An electron in a layer with a magnetic field and a Robin wall: Temple and Lehmann bounds

In effective atomic units, H = −½ d²/dz² + 8z² acts in the 1D continuum region 0 < z < 1, with ψ = 0 at z = 0 and ∂ψ/∂z = 0.25ψ at z = 1. A magnetic field B = 4 lies in the plane of the walls, and the momentum along them centres its parabola at z = 0. Enclose E, the lowest level.

Bounds, including intermediate ones, are rounded outwards (lower ones down, upper ones up). Gaps and percentages come from the printed numbers.

If E < ρ ≤ E₂, the second level, then (H − E)(H − ρ) ≥ 0. That gives Temple's E ≥ ⟨H⟩ − variance/(ρ − ⟨H⟩) whenever ⟨H⟩ < ρ. Since 8z² ≥ 0, and the second level without it is at least 10.85, E₂ ≥ 10.85. Rounding down, take ρ = 10.8.

Put z = x and write ψ = f(x). On 0 < x < 1,
  Hf = [−f″ + 16x² f]/2.
The measure is dx, and f needs f(0) = 0 and f′(1) = (1/4)f(1). The first three basis functions are
  f₁ = 7x − 3x²,  Hf₁ = 3 + 56x³ − 24x⁴
  f₂ = 11x² − 7x³,  Hf₂ = −11 + 21x + 88x⁴ − 56x⁵
  f₃ = 15x³ − 11x⁴,  Hf₃ = −45x + 66x² + 120x⁵ − 88x⁶
i, j | ⟨fᵢ, fⱼ⟩ | ⟨fᵢ, Hfⱼ⟩ | ⟨Hfᵢ, Hfⱼ⟩
1, 1 | 229/30 | 2813/70 | 1201/5
1, 2 | 127/20 | 2999/84 | 21653/90
2, 2 | 83/15 | 11059/315 | 146059/495
1, 3 | 113/21 | 1919/60 | 7331/30
2, 3 | 271/56 | 5969/180 | 10024/33
3, 3 | 1093/252 | 459/14 | 5142028/15015

Alone, f₁ has ⟨H⟩ = 8439/1603 ≈ 5.2645 and variance 3.7522. Subtracting 3.7522/5.5355 ≈ 0.6778 gives E ≥ 4.586.
The 2×2 secular equation 20685ε² − 398858ε + 1470717 = 0 has roots 4.9666 and 14.316 (rounded up), so E ≤ 4.9666. Lehmann's vector, which maximizes the Temple bound, is near
  f = 3f₁ − f₂ = 21x − 20x² + 7x³,
  Hf = 20 − 21x + 168x³ − 160x⁴ + 56x⁵,
with ⟨H⟩ = 28754/5691 ≈ 5.0525 and variance 2.516. Subtracting 2.516/5.748 ≈ 0.4377 gives E ≥ 4.614.
The 3×3 secular equation ε³ − 55.8628ε² + 771.664ε − 2561.26 ≈ 0 has roots 4.9126, 14.179 and 36.772 (rounded up), so E ≤ 4.9126. Lehmann's vector is near
  f = 5f₁ + f₂ − 3f₃ = 35x − 4x² − 52x³ + 33x⁴,
  Hf = 4 + 156x − 198x² + 280x³ − 32x⁴ − 416x⁵ + 264x⁶,
with ⟨H⟩ = 336029/68316 ≈ 4.9187 and variance 0.1013. Subtracting 0.1013/5.881 ≈ 0.0172 gives E ≥ 4.9015.

More polynomials close the gap, which is given relative to Δ = E₂ − E ≈ 9.03:
functions | Ritz upper | Temple with Ritz's vector | Lehmann lower | gap/Δ | seconds
1 | 5.27 | 4.58 | 4.58 | 0.076 | 0.002
2 | 4.97 | 4.41 | 4.62 | 0.039 | 0.006
3 | 4.913 | 4.894 | 4.902 | 0.0012 | 0.003
4 | 4.9113 | 4.9089 | 4.9100 | 1.4e-4 | 0.005
6 | 4.9111797 | 4.9111681 | 4.9111745 | 5.8e-7 | 0.009
8 | 4.9111795225 | 4.9111795111 | 4.9111795146 | 8.7e-10 | 0.01

The lower bound that each floor gives, with three functions (the last is min Hψ/ψ for a polynomial with one node):
floor | ρ | Lehmann
potential's minimum | 10.85 | 4.9024
local energy | 13.93 | 4.9108
At ρ = 10.8, raising the lower bound from 4.902 to 4.9111795146 closes 83% of the 3-function gap.

The lowest level of H + gz is concave in g, with slope ⟨z⟩. Local-energy bounds put it above 4.97283 at g = 0.1, above 4.84941 at g = −0.1 and below 4.91118 at g = 0. The two chords give 0.6165 ≤ ⟨z⟩ ≤ 0.6177.